Effective mass along ∇x from the ground state's density, in a simple cubic lattice with space group P4̄3m

In the infinite continuum, H = −∇² + (∇²√ρ)/√ρ has ground state √ρ, where

ρ = 1 + 0.35 C₁ − 0.3 C₂
C₁ = cos x cos y cos z
C₂ = sin 2x sin y sin z + cyclic

For small k along ∇x the lowest band is φ|k|². Bound φ = m/m*, which is also a mean-field condensate's superfluid fraction at this density. “+ cyclic” adds the two images, under x → y → z → x, of all the terms before it in its sum.

Bounds are rounded outwards (lower ones down, upper ones up). Percentages come from the printed numbers.

For periodic u, the state √ρ exp(iκ(x + u)) has energy κ²J, where J = ⟨ρ|∇(x + u)|²⟩ is a mean over the cell. The best u is exact to order κ², so φ = min J. Subdividing the cell proves 0.36 ≤ ρ ≤ 1.64, so φ ≥ 0.36. By Cauchy–Schwarz, any conserved current also gives a lower bound. A uniform one gives φ ≥ 1/⟨1/ρ⟩ ≥ 0.94, and straight streamlines (Leggett) the mean of each line's harmonic mean, φ ≥ 0.94. At fixed x, ρ averages to 1, so no u(x) improves on φ ≤ 1.

Any u has a residual r = ∇·ρ∇(x + u), and correcting it would lower J by exactly ⟨r (−∇·ρ∇)⁻¹ r⟩. Replacing ρ there by its extremes puts the minimum between J − R/0.36 and J − R/1.64, where R = ⟨r (−∇²)⁻¹ r⟩. These 28 waves are needed, with −∇²f = tf:

wave | t | mean square
f₁ = sin x cos y cos z | 3 | 1/8
f₂ = cos 2x sin y sin z | 6 | 1/8
f₃ = cos x sin 2y sin z + cos x sin y sin 2z | 6 | 1/4
f₄ = sin x cos y + sin x cos z | 2 | 1/2
f₅ = sin 2x | 4 | 1/2
f₆ = sin 2y sin z + sin y sin 2z | 5 | 1/2
f₇ = sin 2x cos y cos z | 6 | 1/8
f₈ = sin x cos 2y cos z + sin x cos y cos 2z | 6 | 1/4
f₉ = sin 2x cos 2y + sin 2x cos 2z | 8 | 1/2
f₁₀ = cos 2x sin 2y sin z + cos 2x sin y sin 2z | 9 | 1/4
f₁₁ = cos x sin 2y sin 2z | 9 | 1/8
f₁₂ = sin 3x cos y + sin 3x cos z | 10 | 1/2
f₁₃ = sin x cos 3y + sin x cos 3z | 10 | 1/2
f₁₄ = sin 2x cos 2y cos 2z | 12 | 1/8
f₁₅ = sin 3y sin 2z + sin 2y sin 3z | 13 | 1/2
f₁₆ = sin 3x cos 2y cos z + sin 3x cos y cos 2z | 14 | 1/4
f₁₇ = sin 2x cos 3y cos z + sin 2x cos y cos 3z | 14 | 1/4
f₁₈ = sin x cos 3y cos 2z + sin x cos 2y cos 3z | 14 | 1/4
f₁₉ = sin 4x | 16 | 1/2
f₂₀ = cos 3x sin 2y sin 2z | 17 | 1/8
f₂₁ = cos 2x sin 3y sin 2z + cos 2x sin 2y sin 3z | 17 | 1/4
f₂₂ = sin 3x cos 3y + sin 3x cos 3z | 18 | 1/2
f₂₃ = sin 4x cos 2y + sin 4x cos 2z | 20 | 1/2
f₂₄ = sin 2x cos 4y + sin 2x cos 4z | 20 | 1/2
f₂₅ = sin 3x cos 3y cos 2z + sin 3x cos 2y cos 3z | 22 | 1/4
f₂₆ = sin 2x cos 3y cos 3z | 22 | 1/8
f₂₇ = sin 4x cos 2y cos 2z | 24 | 1/8
f₂₈ = sin 2x cos 4y cos 2z + sin 2x cos 2y cos 4z | 24 | 1/4

∇x·∇C₁ = −f₁ and ∇x·∇C₂ = 2 f₂ + f₃. So u = 0 has r = −0.35 f₁ − 0.6 f₂ − 0.3 f₃ and R = 0.35²×(1/8)/3 + 0.6²×(1/8)/6 + 0.3²×(1/4)/6 ≈ 0.01635, giving 0.954 ≤ φ ≤ 0.991. Next vary u in f₁, f₂ and f₃.

−∇·(C₁∇f₁) = (1/4) f₅ + (1/2) f₉ + (3/4) f₁₄
−∇·(C₂∇f₁) = (1/8) f₆ − (3/8) f₁₀ + (3/8) f₁₁ + (5/8) f₁₅ − (7/8) f₂₀ − (7/8) f₂₁
−∇·(C₁∇f₂) = (3/4) f₁₁ + (5/4) f₂₀
−∇·(C₂∇f₂) = −(1/8) f₄ + (3/8) f₈ + (5/8) f₁₂ + (5/8) f₁₃ − (7/8) f₁₆ − (7/8) f₁₈ + f₁₉ − (9/8) f₂₂ − (5/4) f₂₃ + (11/8) f₂₅ + (3/2) f₂₇
−∇·(C₁∇f₃) = (1/2) f₆ + (3/4) f₁₀ + f₁₅ + (5/4) f₂₁
−∇·(C₂∇f₃) = (1/8) f₄ + (1/2) f₅ + (3/4) f₇ − (3/8) f₈ − (1/2) f₉ + (5/8) f₁₂ − (5/8) f₁₃ − (7/8) f₁₆ − (7/4) f₁₇ + (7/8) f₁₈ − (9/8) f₂₂ − (5/4) f₂₄ + (11/8) f₂₅ + (11/4) f₂₆ + (3/2) f₂₈

With coefficients c₁, c₂ and c₃, J = 1 + 0.0875 c₁ + 0.15 c₂ + 0.15 c₃ + 0.375 c₁² + 0.75 c₂² + 1.5 c₃². Near its minimum, u = −0.12 f₁ − 0.1 f₂ − 0.05 f₃ has J ≈ 0.98365 and
r = 0.01 f₁ + 0.001875 f₄ + 0.003 f₅ + 0.00425 f₆ − 0.01125 f₇ − 0.005625 f₈ + 0.0285 f₉ + 0.026625 f₁₀ + 0.01275 f₁₁ − 0.028125 f₁₂ − 0.009375 f₁₃ + 0.0315 f₁₄ − 0.005 f₁₅ + 0.039375 f₁₆ + 0.02625 f₁₇ + 0.013125 f₁₈ − 0.03 f₁₉ + 0.07525 f₂₀ + 0.053375 f₂₁ + 0.050625 f₂₂ + 0.0375 f₂₃ + 0.01875 f₂₄ − 0.061875 f₂₅ − 0.04125 f₂₆ − 0.045 f₂₇ − 0.0225 f₂₈.
Then R ≈ 0.000479 (its largest parts being 15% from f₂₂, 11% from f₉ and 9.1% from f₂₅), so 0.9823 ≤ φ ≤ 0.9834. The best u has the symmetry of ∇x·∇ρ, and all such waves up to a cutoff give:

symmetrized waves in u | J ≤ | φ ≥ | φ ≤ | width/(1 − φ) | time
13 with t ≤ 6 | 0.9837 | 0.9823 | 0.9834 | 6.5% | 1 ms
29 with t ≤ 12 | 0.98352 | 0.98255 | 0.98331 | 4.5% | 1 ms
65 with t ≤ 21 | 0.98323 | 0.98298 | 0.98318 | 1.2% | 3 ms
148 with t ≤ 38 | 0.983138 | 0.983120 | 0.983134 | 0.083% | 3 ms
326 with t ≤ 67 | 0.98313052 | 0.98312980 | 0.98313036 | 0.0033% | 9 ms
516 with t ≤ 91 | 0.98313025 | 0.98313016 | 0.98313023 | 0.00041% | 19 ms

So 1.01715924 ≤ m*/m ≤ 1.01715932. Second order in ρ − 1 gives 1 − 0.01635, which is provably too high, by about 3.1% of 1 − φ.

Changing the modulation gives:

ρ | second order | certified φ
1 + 0.175 C₁ − 0.15 C₂ | 0.9959 | [0.9958, 0.9959]
1 − 0.3 C₂ | 0.9888 | [0.9884, 0.9885]
1 + 0.35 C₁ | 0.9949 | [0.9948, 0.9949]